Uncertainty principles compared for a Coulomb potential with a 1/r³ core in three dimensions

(a) A particle in three dimensions has H = −∇² + V with V = 9/r³ − 12/r (ħ²/2m = 1). E₀ is its lowest energy with angular momentum ℓ = 1. Find which inequalities for the kinetic energy T bound E₀, and how well.
(b) As in (a), with V = 9/r³ − 60/r.

Bounds are rounded outwards (lower ones down, upper ones up). Gaps and percentages come from the rounded numbers as printed.

(a) Writing ψ = rYf(r), with Y a spherical harmonic, makes f a radial function in 5 dimensions, with ∇²f = f″ + 4f′/r and weight r⁴.

The radial field r^q has divergence (q + 4)r^(q − 1), so Cauchy–Schwarz gives 4T⟨r^(2q)⟩ ≥ (q + 4)²⟨r^(q − 1)⟩². The power means ⟨r^k⟩^(1/k) grow with k.

Hardy, q = −1. T ≥ (9/4)⟨1/r²⟩, so H ≥ U = −12/r + 9/(4r²) + 9/r³, and
  r³(U + 223/50) = 223r³/50 − 12r² + 9r/4 + 9 = (r − 5/3)²(223r/50 + 373/240) + (21/16)(r − 17/9)² ≥ 0
gives E₀ ≥ −223/50 = −4.46.

Coulomb, q = 0. With s = 1/⟨1/r⟩, T ≥ 4/s², while ⟨1/r⟩ = 1/s and ⟨1/r³⟩ ≥ 1/s³. So ⟨H⟩ ≥ F = −12/s + 4/s² + 9/s³, and
  s³(F + 47/12) = 47s³/12 − 12s² + 4s + 9 = (47/12)s(s − 9/5)² + (21/10)(s − 869/420)² + 839/84000 ≥ 0
gives E₀ ≥ −47/12 > −3.917.

Heisenberg, q = 1. With s = √⟨r²⟩, T ≥ 25/(4s²). But ⟨1/r⟩ ≥ 1/s points the wrong way for −12/r, so the minimum of −12/s + 25/(4s²) + 9/s³, about −3.325, is not shown to be a bound.

Upper bound. The mean energy of any trial state is at least E₀. Take f = φ = r^(5/2) e^(−2r), so that f′/φ = 5/(2r) − 2. Averaging over the normalized φ², ⟨rⁿ⁺¹⟩/⟨rⁿ⟩ = (n + 10)/4, so ⟨1/r³⟩ = 8/63, ⟨1/r²⟩ = 2/9 and ⟨1/r⟩ = 4/9. Then
  kinetic = ⟨4 − 10/r + 25/(4r²)⟩ = 4 − 40/9 + 25/18 = 17/18
  potential = ⟨−12/r + 9/r³⟩ = −16/3 + 8/7 = −88/21
and E₀ ≤ 17/18 − 88/21 = −409/126 < −3.246.

So −3.917 ≤ E₀ ≤ −3.246, a gap of 32% of the height above the bottom of the well (2.08). Numerically (uncertified) E₀ ≈ −3.2520. On the same scale the lower bounds −4.460 and −3.917 miss it by 58% and 32%, and the upper by 0.29%.

(b) Hardy, q = −1. T ≥ (9/4)⟨1/r²⟩, so H ≥ U = −60/r + 9/(4r²) + 9/r³, and
  r³(U + 55) = 55r³ − 60r² + 9r/4 + 9 = 55r(r − 7/10)² + 17(r − 247/340)² + 191/6800 ≥ 0
gives E₀ ≥ −55.

Coulomb, q = 0. With s = 1/⟨1/r⟩, T ≥ 4/s², while ⟨1/r⟩ = 1/s and ⟨1/r³⟩ ≥ 1/s³. So ⟨H⟩ ≥ F = −60/s + 4/s² + 9/s³, and
  s³(F + 155/3) = 155s³/3 − 60s² + 4s + 9 = (s − 3/4)²(155s/3 + 479/48) + (361/48)(s − 51/76)² ≥ 0
gives E₀ ≥ −155/3 > −51.667.

Heisenberg, q = 1. With s = √⟨r²⟩, T ≥ 25/(4s²). But ⟨1/r⟩ ≥ 1/s points the wrong way for −60/r, so the minimum of −60/s + 25/(4s²) + 9/s³, about −47.69, is not shown to be a bound.

Upper bound. Take f = φ = r⁵ e^(−8r), so that f′/φ = 5/r − 8. Averaging over the normalized φ², ⟨rⁿ⁺¹⟩/⟨rⁿ⟩ = (n + 15)/16, so ⟨1/r³⟩ = 512/273, ⟨1/r²⟩ = 128/91 and ⟨1/r⟩ = 8/7. Then
  kinetic = ⟨64 − 80/r + 25/r²⟩ = 64 − 640/7 + 3200/91 = 704/91
  potential = ⟨−60/r + 9/r³⟩ = −480/7 + 1536/91 = −672/13
and E₀ ≤ 704/91 − 672/13 = −4000/91 < −43.956.

So −51.667 ≤ E₀ ≤ −43.956, a gap of 49% of the height above the bottom of the well (15.6). Numerically (uncertified) E₀ ≈ −44.0029. On the same scale the lower bounds −55.000 and −51.667 miss it by 70% and 49%, and the upper by 0.30%.